Gap of a frustration-free condensate with 3 modes

N bosons with annihilators a, b, c have the Hamiltonian H/N, where H = 3B₁†B₁ + 3B₂†B₂ + 3B₃†B₃ + B₄†B₄ + 2B₅†B₅ and
B₁ = a² − c²
B₂ = ab − b²
B₃ = ac − bc
B₄ = b² − bc
B₅ = b² − c²
Bound the least nonzero level Δ as N → ∞.

All bounds are rounded outwards (lower ones down, upper ones up). The percentage width comes from the printed bounds.

H is a sum of positive terms hᵢⱼ, one for each pair of particles. On monomials in the creation operators it acts by differentiation, and is an integer matrix. Two particles: H = [[6,0,0,0,0,−6], [0,3,0,−6,0,0], [0,0,3,0,−3,0], [0,−3,0,12,−1,−4], [0,0,−3,−2,4,0], [−6,0,0,−4,0,10]] on a²,ab,ac,b²,bc,c². So a pair term has norm at most 17.303.

Upper bounds. A condensate φ on which every B vanishes has zero energy. Move one boson to an eigenvector of the weighted sum of ∇B∇Bᵀ/|φ|². That state is an eigenstate of H/N up to an error of order 1/√N, so each nonzero eigenvalue x is at least Δ. For example, by amplitudes a:b:c,
1:1:1 has [[6,−2,−4], [−2,5,−3], [−4,−3,7]], x(x² − 18x + 78) = 0, so Δ ≤ 9 − √3 ≤ 7.268.

Lower bounds. H² sums products of pair terms that coincide (≥ 0), share one particle (T) or are disjoint (R ≥ 0). If T + tR ≥ κH for n particles and some fixed t, averaging over the n-subsets of N particles gives T + tR(n − 3)/(N − 3) ≥ κH(N − 2)/(n − 2). For large N the left side is at most H², so Δ ≥ κ/(n − 2). For n = 3, κ is the least generalized eigenvalue away from the zero mode. On the class of connected states on which H acts:
a³,a²b,a²c,ab²,abc,ac²,b³,b²c,bc²,c³: H = [[18,0,0,0,0,−6,0,0,0,0], [0,12,0,−6,0,0,0,0,−6,0], [0,0,12,0,−3,0,0,0,0,−18], [0,−6,0,18,−1,−4,−18,0,0,0], [0,0,−6,−2,10,0,0,−12,0,0], [−18,0,0,−4,0,16,0,0,−6,0], [0,0,0,−6,0,0,36,−2,−4,0], [0,0,0,0,−6,0,−6,20,−2,−12], [0,−6,0,0,0,−6,−12,−2,18,0], [0,0,−6,0,0,0,0,−4,0,30]], T = [[216,0,0,0,0,−108,0,0,36,0], [0,90,0,−90,0,36,108,12,−84,0], [0,0,162,0,−45,0,0,84,0,−468], [0,−90,0,252,−12,−48,−702,36,108,0], [0,0,−90,−24,120,0,90,−228,12,180], [−324,36,0,−48,0,228,144,6,−162,0], [0,36,0,−234,15,48,924,−72,−124,24], [0,12,84,36,−114,6,−216,302,−28,−336], [108,−84,0,108,6,−162,−372,−28,242,0], [0,0,−156,0,30,0,24,−112,0,600]], κ = 1.213
So Δ ≥ 1.21.

Lower bounds on Δ as n grows. Knabe's version uses only the n-particle gap ε and the pair term's norm, and the other columns are κ/(n − 2):
n | largest matrix | gap ε of H ≥ | Knabe (ε − 17.303)/(n − 2) | t = 0 | t = 1 | t = 100 | seconds
3 | 10 | 2.129 | none | 1.21 | 1.21 | 1.21 | 0.01
4 | 15 | 4.256 | none | 1.40 | 1.76 | 7.188 | 0.03
5 | 21 | 7.095 | none | 1.40 | 2.12 | 7.233 | 0.03
7 | 36 | 14.9 | none | 1.41 | 2.83 | 7.251 | 0.03
10 | 66 | 31.93 | 1.82 | 1.41 | 3.90 | 7.2589 | 0.04
15 | 136 | 74.51 | 4.40 | 1.41 | 5.67 | 7.2627 | 0.08
25 | 351 | 171.1 | 6.68 | 1.41 | 6.99 | 7.2651 | 0.6

So 7.2651 ≤ Δ ≤ 7.268, a width of 0.040% of the upper bound. A worst state (uncertified) at n = 25, t = 100 has mean composition 33:35:32%, against 33:33:33% (100% in all before rounding) for the best condensate above.